A ladder of bounds on the lowest ¹A₁, ³E and ¹E levels of two electrons on charges 3/2, 3/2, 3/2, 3/2 and 1 (centred tetrahedron, R = 1.5 bohr)

Two electrons move in the continuum around fixed point charges: X(2), X(3), X(4) and X(5) form a regular tetrahedron, at a distance R from X(1) at its centre, where R = 1.5. In atomic units Ĥ = h₁ + h₂ + 1/r₁₂, with h = −∇²/2 − (3/2)/r_X(1) − (3/2)/r_X(2) − (3/2)/r_X(3) − (3/2)/r_X(4) − 1/r_X(5). Energies omit the Coulomb energy among the centres, (3/2)/1.5 + 3·(9/4)/1.5 + 3·(3/2)/2.4495 + 3·(9/4)/2.4495 ≈ 10.093. The point group is C3v, with X(1) at (0, 0, 0.11), X(2) at (0.71, 1.22, −0.39) and X(5) at (0, 0, 1.61) and the others placed by symmetry. In each of the sectors ¹A₁ (totally symmetric), ³E (transforming like x) and ¹E, the levels are E₀ ≤ E₁ ≤ …, with each multiplet counted once. Enclose E₀.

Bounds are rounded outwards (lower ones and ρ down, upper ones up). Percentage gaps come from the printed numbers.

The simplest bound unites the centres. With the hydrogen-like g_A = −∇²/2 − 7/r_A, h = (3/14)g_X(1) + (3/14)g_X(2) + (3/14)g_X(3) + (3/14)g_X(4) + (1/7)g_X(5), so dropping the repulsion and filling each g's shells gives at least −49 for singlets (1s²) and −30.625 for triplets (1s 2s). The states of h below −1.22 are counted by the eigenvalues above 1 of its Birman–Schwinger kernel. Expanding that in 1425 Sturmians, with a bound on the rest, shows that eigenvalue number 27 is at most 0.962, so there are only 26: 9×a₁ + 8×e + a₂. Gaussian orbitals |i⟩ approximate those, and e + a₁ more allow for correlation. Bounds on their residuals prove h ≥ Σ eᵢ|i⟩⟨i| − 1.22(1 − P), where P projects on all 29. These are the main ones used below, with their radius about the centre of charge, their mean inverse distance from each kind of centre (which shows where they sit) and their e:

orbital | √⟨r²⟩ | ⟨1/r_X(1)⟩ | ⟨1/r_X(2)⟩ | ⟨1/r_X(5)⟩ | e
1a₁ | 1.02 | 1.56 | 0.71 | 0.62 | −4.790
1e | 1.58 | 0.73 | 0.85 | 0.45 | −3.630
2a₁ | 1.61 | 0.85 | 0.64 | 0.84 | −3.320
3a₁ | 1.84 | 0.99 | 0.59 | 0.73 | −2.855
2e | 2.0 | 0.62 | 0.58 | 0.48 | −2.394
3e | 2.2 | 0.54 | 0.49 | 0.49 | −2.135

¹A₁ has 10·11/2 (a₁⊗a₁) + 9·10/2 (e⊗e) + 1·2/2 (a₂⊗a₂) = 101 configurations. ³E has 10·9 (a₁⊗e) + 9·8/2 (e⊗e) + 9·1 (e⊗a₂) = 135 configurations. ¹E has 10·9 (a₁⊗e) + 9·10/2 (e⊗e) + 9·1 (e⊗a₂) = 144 configurations. Without repulsion a configuration has its bare energy, the sum of its e. A state with an electron outside P is only known to lie above −4.790 − 1.22 = −6.010, a ceiling on every bound from these orbitals. Bazley's projection restores part of the repulsion: by Cauchy–Schwarz, 1/r₁₂ is at least the operator that is (Q r₁₂ Q)⁻¹ on a set Q of configurations and 0 elsewhere, so that replacement lowers every level.

Alone in Q, a configuration is lifted by 1/⟨r₁₂⟩, which is less than its true ⟨1/r₁₂⟩, while the others stay at their bare energies. The lowest few are:

sector | configuration | bare | ⟨r₁₂⟩ | bare + 1/⟨r₁₂⟩ | ⟨1/r₁₂⟩
¹A₁ | (1a₁)² | −4.790 − 4.790 = −9.580 | 1.314 | −8.82 | 1.01
¹A₁ | 1a₁ 2a₁ | −4.790 − 3.320 = −8.110 | 1.615 | −7.49 | 0.821
¹A₁ | 1a₁ 3a₁ | −4.790 − 2.855 = −7.645 | 1.859 | −7.11 | 0.818
¹A₁ | (1e)² | −3.630 − 3.630 = −7.260 | 1.745 | −6.69 | 0.864
³E | 1a₁ 1e | −4.790 − 3.630 = −8.420 | 1.951 | −7.91 | 0.583
³E | 1a₁ 2e | −4.790 − 2.394 = −7.184 | 2.087 | −6.70 | 0.554
³E | 1e 2a₁ | −3.630 − 3.320 = −6.950 | 2.257 | −6.51 | 0.503
³E | 1a₁ 3e | −4.790 − 2.135 = −6.925 | 2.281 | −6.49 | 0.505
¹E | 1a₁ 1e | −4.790 − 3.630 = −8.420 | 1.561 | −7.78 | 0.820
¹E | (1e)² | −3.630 − 3.630 = −7.260 | 2.026 | −6.77 | 0.674
¹E | 1a₁ 2e | −4.790 − 2.394 = −7.184 | 2.024 | −6.69 | 0.630
¹E | 1e 2a₁ | −3.630 − 3.320 = −6.950 | 1.995 | −6.45 | 0.665

With Q made of all configurations of the lowest orbitals (37 s in all), each sector's first two levels are bounded as follows:

orbitals | size of Q in ¹A₁ | E₀ ≥ | E₁ ≥ | size of Q in ³E | E₀ ≥ | E₁ ≥ | size of Q in ¹E | E₀ ≥ | E₁ ≥
1 | 1 | −8.819 | −8.110 | 0 | −8.420 | −7.184 | 0 | −8.420 | −7.260
3 | 2 | −8.800 | −8.110 | 1 | −7.908 | −7.184 | 2 | −7.770 | −7.184
4 | 4 | −8.789 | −7.645 | 2 | −7.906 | −7.184 | 3 | −7.767 | −7.184
5 | 7 | −8.754 | −7.469 | 3 | −7.893 | −7.184 | 4 | −7.766 | −7.184
8 | 13 | −8.750 | −7.462 | 9 | −7.888 | −6.925 | 11 | −7.757 | −6.925
13 | 25 | −8.744 | −7.444 | 26 | −7.878 | −6.698 | 30 | −7.736 | −6.753
18 | 44 | −8.739 | −7.435 | 50 | −7.876 | −6.692 | 55 | −7.735 | −6.751
26 | 82 | −8.737 | −7.432 | 108 | −7.875 | −6.682 | 116 | −7.732 | −6.747
28 | 91 | −8.732 | −7.430 | 126 | −7.873 | −6.676 | 135 | −7.727 | −6.744
29 | 101 | −8.729 | −7.426 | 135 | −7.872 | −6.675 | 144 | −7.727 | −6.744

For a normalized ψ of K symmetrized correlated Gaussians, λ = ⟨Ĥ⟩ is an upper bound and r = (Ĥ − λ)ψ is the residual. If λ < ρ ≤ E₁, then (Ĥ − E₀)(Ĥ − ρ) ≥ 0, which gives Temple's E₀ ≥ λ − ‖r‖²/(ρ − λ). Even with half its kinetic energy, h is certified to stay above −6.3. So with T the electrons' kinetic energy and any s > 0, Ĥ + c ≥ (T + s)/2 for c = 12.6 + s/2. Dividing the product by Ĥ + c discounts the residual's short wavelengths, and gives the weighted bound E₀ ≥ λ − μ(ρ + c)/(ρ − λ) for a certified μ ≥ 2⟨r|(T + s)⁻¹|r⟩. Both norms are rounded up far enough to cover the rounding of λ.

¹A₁ has ρ = −7.426, s = 2 and c = 13.6:

K | λ | ‖r‖² | μ | Temple's bound | weighted bound | seconds
2 | −8.540 | 3.66 | 0.257 | −11.83 | −9.965 | 0.2
4 | −8.626 | 2.87 | 0.101 | −11.02 | −9.146 | 0.5
8 | −8.658 | 2.16 | 0.0375 | −10.42 | −8.846 | 0.9
16 | −8.6713 | 1.07 | 0.00921 | −9.531 | −8.7170 | 2.7
32 | −8.67464 | 0.531 | 0.00159 | −9.100 | −8.68251 | 7.2
64 | −8.67518 | 0.259 | 0.000209 | −8.883 | −8.67622 | 21
128 | −8.675250 | 0.0810 | 2.12×10⁻⁵ | −8.7401 | −8.675355 | 75

In the last row ρ − λ = 1.249250, so the weighted bound subtracts 2.12×10⁻⁵·6.174/1.249250 ≤ 0.000105.

³E has ρ = −6.675, s = 2 and c = 13.6:

K | λ | ‖r‖² | μ | Temple's bound | weighted bound | seconds
2 | −7.689 | 3.66 | 0.285 | −11.30 | −9.636 | 0.2
4 | −7.796 | 2.86 | 0.105 | −10.35 | −8.445 | 0.4
8 | −7.833 | 1.72 | 0.0384 | −9.32 | −8.063 | 0.9
16 | −7.8482 | 1.55 | 0.0133 | −9.17 | −7.9268 | 2.0
32 | −7.8531 | 0.610 | 0.00212 | −8.371 | −7.8656 | 6.1
64 | −7.85386 | 0.284 | 0.000322 | −8.095 | −7.85576 | 20
128 | −7.853973 | 0.134 | 4.93×10⁻⁵ | −7.968 | −7.854263 | 76

In the last row ρ − λ = 1.178973, so the weighted bound subtracts 4.93×10⁻⁵·6.925/1.178973 ≤ 0.000290.

¹E has ρ = −6.744, s = 2 and c = 13.6:

K | λ | ‖r‖² | μ | Temple's bound | weighted bound | seconds
2 | −7.483 | 3.96 | 0.332 | −12.85 | −10.564 | 0.2
4 | −7.610 | 3.20 | 0.126 | −11.31 | −8.608 | 0.4
8 | −7.650 | 2.50 | 0.0566 | −10.41 | −8.079 | 0.8
16 | −7.671 | 1.49 | 0.0171 | −9.28 | −7.798 | 1.9
32 | −7.6783 | 0.714 | 0.00327 | −8.443 | −7.7023 | 5.3
64 | −7.67946 | 0.259 | 0.000493 | −7.957 | −7.68308 | 19
128 | −7.679638 | 0.149 | 6.74×10⁻⁵ | −7.839 | −7.680132 | 75

In the last row ρ − λ = 0.935638, so the weighted bound subtracts 6.74×10⁻⁵·6.856/0.935638 ≤ 0.000494.

Here are the lower bounds together. In brackets is each one's gap to the best upper bound, relative to the ionization energy (the ion's ground energy, from a separate trial function, less this level's upper bound: −4.789 + 8.675 = 3.886 for ¹A₁, −4.789 + 7.853 = 3.064 for ³E, −4.789 + 7.679 = 2.890 for ¹E).

method | ¹A₁ | ³E | ¹E
united centres | −49 (1038%) | −30.625 (743%) | −49 (1430%)
bare | −9.580 (23%) | −8.420 (18%) | −8.420 (26%)
Bazley, one configuration | −8.819 (3.7%) | −7.908 (1.8%) | −7.780 (3.5%)
Bazley, 29 orbitals | −8.729 (1.4%) | −7.872 (0.59%) | −7.727 (1.6%)
Temple | −8.7401 (1.7%) | −7.968 (3.7%) | −7.839 (5.5%)
weighted | −8.675355 (0.0027%) | −7.854263 (0.0095%) | −7.680132 (0.017%)
E₀ ∈ | [−8.675355, −8.675250] | [−7.854263, −7.853973] | [−7.680132, −7.679638]

³E − ¹A₁ is in [0.820987, 0.821382], and the first row whose bound on ³E proves that order is "bare". ¹E − ¹A₁ is in [0.995118, 0.995717], and the first row whose bound on ¹E proves that order is "bare". Adding at least 10.092 for the centres puts ¹A₁ above 1.416, at least 3.666 above separated centres with one 1s electron on a charge 3/2 and one 1s electron on another charge 3/2 (−9/8 − 9/8 = −2.25). Adding at least 10.092 for the centres puts ³E above 2.237, at least 4.487 above separated centres with one 1s electron on a charge 3/2 and one 1s electron on another charge 3/2. The lowest triplet is ³E, as the same methods give ³A₁ ≥ −7.555 and ³A₂ ≥ −6.802. The last trial functions have these means, which are not bounds (Σ runs over the electrons, and equivalent centres are averaged):

state | kinetic energy | r₁₂ | 1/r₁₂ | Σ1/r_X(1) | Σ1/r_X(2) | Σ1/r_X(5)
¹A₁ | 2.312 | 1.56 | 0.812 | 2.754 | 1.436 | 1.204
³E | 2.913 | 2.07 | 0.545 | 2.180 | 1.554 | 1.049
¹E | 2.987 | 1.82 | 0.668 | 2.244 | 1.533 | 1.069